Sharing the field among bonds: the XYZ model in a field on an open chain of four sites

Each site has a spin ½ with Pauli matrices X, Y, Z, and a string is a product of these. Enclose the lowest eigenvalue E₀ of
  (a) H = 2X₁X₂ − Y₁Y₂ + Z₁Z₂ + 2X₂X₃ − Y₂Y₃ − Z₂Z₃ + 2X₃X₄ − Y₃Y₄ + Z₃Z₄ − 8Z₁ − Z₂ − Z₃ − 8Z₄
  (b) H = −2X₁X₂ − Y₁Y₂ + 2Z₁Z₂ − 2X₂X₃ − Y₂Y₃ − 2X₃X₄ − Y₃Y₄ + 2Z₃Z₄ − 8Z₁ − 4Z₂ − 4Z₃ − 8Z₄
  (c) H = −5X₁X₂ − 2Y₁Y₂ − Z₁Z₂ − 4X₂X₃ − Z₂Z₃ − 5X₃X₄ − 2Y₃Y₄ − Z₃Z₄ − Z₁ − 4Z₂ − 4Z₃ − Z₄
  (d) H = 2X₁X₂ − Y₁Y₂ − Z₁Z₂ − 3X₂X₃ − Y₂Y₃ + Z₂Z₃ + 2X₃X₄ − Y₃Y₄ − Z₃Z₄ − 8Z₁ − 3Z₂ − 3Z₃ − 8Z₄

Bounds are rounded outwards (lower ones down, upper ones up). Percentages come from the rounded numbers as printed.

(a) Giving each term its own lowest eigenvalue, E₀ ≥ −30. On one bond, ZZ = q = ±1 is conserved, so YY = −qXX and the second Z is q times the first. That leaves two anticommuting strings, so xXX + yYY + zZZ with fields −b and −b′ has the lowest level qz − √((x − qy)² + (b + qb′)²), listed below for q = 1 and then −1. Each site's field may be divided among its bonds so as to raise the total. Split H into the left sides of
  2X₁X₂ − Y₁Y₂ + Z₁Z₂ − 8Z₁ − Z₂ ≥ min(1 − √(3² + 9²), −1 − √(1² + 7²)) = 1 − 3√10
  2X₂X₃ − Y₂Y₃ − Z₂Z₃ ≥ min(−1 − √(3² + 0²), 1 − √(1² + 0²)) = −4
  2X₃X₄ − Y₃Y₄ + Z₃Z₄ − Z₃ − 8Z₄ ≥ 1 − 3√10
So E₀ ≥ −2 − 6√10 ≥ −20.9737.

For an upper bound, start from the state with Z₁ = Y₂Y₃ = Z₄ = 1, X₂X₃ = −1. With c = cos θ and s = sin θ, U = exp(iθG/2) has U†PU = cP + i·sPG if P anticommutes with G. Apply U in turn for
  G = X₃Y₄, c₁ = 40/41, s₁ = 9/41
  G = Y₁X₂, c₂ = 40/41, s₂ = 9/41
Only products of the fixed strings have nonzero means in the starting state, so ⟨X₁X₂⟩ = −s₂ = −9/41, ⟨Y₁Y₂⟩ = ⟨Z₁Z₂⟩ = ⟨Y₃Y₄⟩ = ⟨Z₃Z₄⟩ = ⟨Z₂⟩ = ⟨Z₃⟩ = 0, ⟨X₂X₃⟩ = −1, ⟨Y₂Y₃⟩ = ⟨Z₂Z₃⟩ = c₁c₂ = 1600/1681, ⟨X₃X₄⟩ = −s₁ = −9/41, ⟨Z₁⟩ = c₂ = 40/41, ⟨Z₄⟩ = c₁ = 40/41. This gives ⟨H⟩ = 2·(−9/41) + 2·(−1) − 1600/1681 − 1600/1681 + 2·(−9/41) − 8·(40/41) − 8·(40/41) ≤ −20.3914.

Hence −20.9737 ≤ E₀ ≤ −20.3914, a gap of 2.9% of the trial energy's depth below the spectrum's mean (at 0). Numerically (uncertified) E₀ ≈ −20.4764, so the lower bound has 85% of the slack.

(b) Term by term, E₀ ≥ −37. Split H into the left sides of
  −2X₁X₂ − Y₁Y₂ + 2Z₁Z₂ − 8Z₁ − (5/2)Z₂ ≥ min(2 − √(1² + (21/2)²), −2 − √(3² + (11/2)²)) = 2 − √445/2
  −2X₂X₃ − Y₂Y₃ − (3/2)Z₂ − (3/2)Z₃ ≥ min(−√(1² + 3²), −√(3² + 0²)) = −√10
  −2X₃X₄ − Y₃Y₄ + 2Z₃Z₄ − (5/2)Z₃ − 8Z₄ ≥ 2 − √445/2
So E₀ ≥ 4 − √10 − √445 ≥ −20.2574.

For an upper bound, take the state with Z₁ = Z₂ = Z₃ = Z₄ = 1. Only products of the fixed strings have nonzero means, so ⟨X₁X₂⟩ = ⟨Y₁Y₂⟩ = ⟨X₂X₃⟩ = ⟨Y₂Y₃⟩ = ⟨X₃X₄⟩ = ⟨Y₃Y₄⟩ = 0, ⟨Z₁Z₂⟩ = ⟨Z₃Z₄⟩ = 1. This gives ⟨H⟩ = 2 + 2 − 8 − 4 − 4 − 8 = −20.

Hence −20.2574 ≤ E₀ ≤ −20, a gap of 1.3% of the trial energy's depth below the spectrum's mean (at 0). Numerically E₀ ≈ −20.2408, so the upper bound has 94% of the slack.

(c) Term by term, E₀ ≥ −31. Split H into the left sides of
  −5X₁X₂ − 2Y₁Y₂ − Z₁Z₂ − Z₁ − 3Z₂ ≥ min(−1 − √(3² + 4²), 1 − √(7² + 2²)) = 1 − √53
  −4X₂X₃ − Z₂Z₃ − Z₂ − (1/2)Z₃ ≥ min(−1 − √(4² + (3/2)²), 1 − √(4² + (1/2)²)) = −1 − √73/2
  −5X₃X₄ − 2Y₃Y₄ − Z₃Z₄ − (7/2)Z₃ − Z₄ ≥ min(−1 − √(3² + (9/2)²), 1 − √(7² + (5/2)²)) = 1 − √221/2
So E₀ ≥ 1 − √53 − √73/2 − √221/2 ≥ −17.9852.

For an upper bound, take these blocks side by side (unnormalized, with Z = 1 on ↑):
  5|↑↑⟩ + 3|↑↓⟩ + 4|↓↑⟩ + 2|↓↓⟩ on sites 1 and 2, with ⟨Z₁⟩ = 7/27, ⟨X₂⟩ = 23/27, ⟨Z₂⟩ = 14/27, ⟨X₁X₂⟩ = 22/27, ⟨Y₁Y₂⟩ = ⟨Z₁Z₂⟩ = 2/27
  5|↑↑⟩ + 4|↑↓⟩ + 3|↓↑⟩ + 2|↓↓⟩ on sites 3 and 4, with ⟨X₃⟩ = 23/27, ⟨Z₃⟩ = 14/27, ⟨Z₄⟩ = 7/27, ⟨X₃X₄⟩ = 22/27, ⟨Y₃Y₄⟩ = ⟨Z₃Z₄⟩ = 2/27
A term's mean is the product of its parts' means in the blocks. This gives ⟨H⟩ = −5·(22/27) − 2·(2/27) − 2/27 − 4·(23/27)·(23/27) − (14/27)·(14/27) − 5·(22/27) − 2·(2/27) − 2/27 − 7/27 − 4·(14/27) − 4·(14/27) − 7/27 ≤ −16.4307.

Hence −17.9852 ≤ E₀ ≤ −16.4307, a gap of 9.5% of the trial energy's depth below the spectrum's mean (at 0). Numerically E₀ ≈ −16.6501, so the lower bound has 86% of the slack.

(d) Term by term, E₀ ≥ −35. Split H into the left sides of
  2X₁X₂ − Y₁Y₂ − Z₁Z₂ − 8Z₁ ≥ min(−1 − √(3² + 8²), 1 − √(1² + 8²)) = −1 − √73
  −3X₂X₃ − Y₂Y₃ + Z₂Z₃ − 3Z₂ − 3Z₃ ≥ min(1 − √(2² + 6²), −1 − √(4² + 0²)) = 1 − 2√10
  2X₃X₄ − Y₃Y₄ − Z₃Z₄ − 8Z₄ ≥ −1 − √73
So E₀ ≥ −1 − 2√10 − 2√73 ≥ −24.4126.

For an upper bound, start from the state with Z₁ = Z₂ = Z₃ = Z₄ = 1. Apply U in turn for
  G = Y₃X₄, c₁ = 24/25, s₁ = 7/25
  G = Y₁X₂, c₂ = 24/25, s₂ = 7/25
  G = X₂Y₃, c₃ = 40/41, s₃ = −9/41
Then ⟨X₁X₂⟩ = −s₂ = −7/25, ⟨Y₁Y₂⟩ = s₂c₃ = 56/205, ⟨Z₁Z₂⟩ = ⟨Z₃Z₄⟩ = c₃ = 40/41, ⟨X₂X₃⟩ = −c₁s₃ = 216/1025, ⟨Y₂Y₃⟩ = c₂s₃ = −216/1025, ⟨Z₂Z₃⟩ = c₁c₂ = 576/625, ⟨X₃X₄⟩ = −s₁c₃ = −56/205, ⟨Y₃Y₄⟩ = s₁ = 7/25, ⟨Z₁⟩ = c₂ = 24/25, ⟨Z₂⟩ = c₂c₃ = 192/205, ⟨Z₃⟩ = c₁c₃ = 192/205, ⟨Z₄⟩ = c₁ = 24/25. This gives ⟨H⟩ = 2·(−7/25) − 56/205 − 40/41 − 3·(216/1025) + 216/1025 + 576/625 + 2·(−56/205) − 7/25 − 40/41 − 8·(24/25) − 3·(192/205) − 3·(192/205) − 8·(24/25) ≤ −24.0901.

Hence −24.4126 ≤ E₀ ≤ −24.0901, a gap of 1.3% of the trial energy's depth below the spectrum's mean (at 0). Numerically E₀ ≈ −24.1412, so the lower bound has 84% of the slack.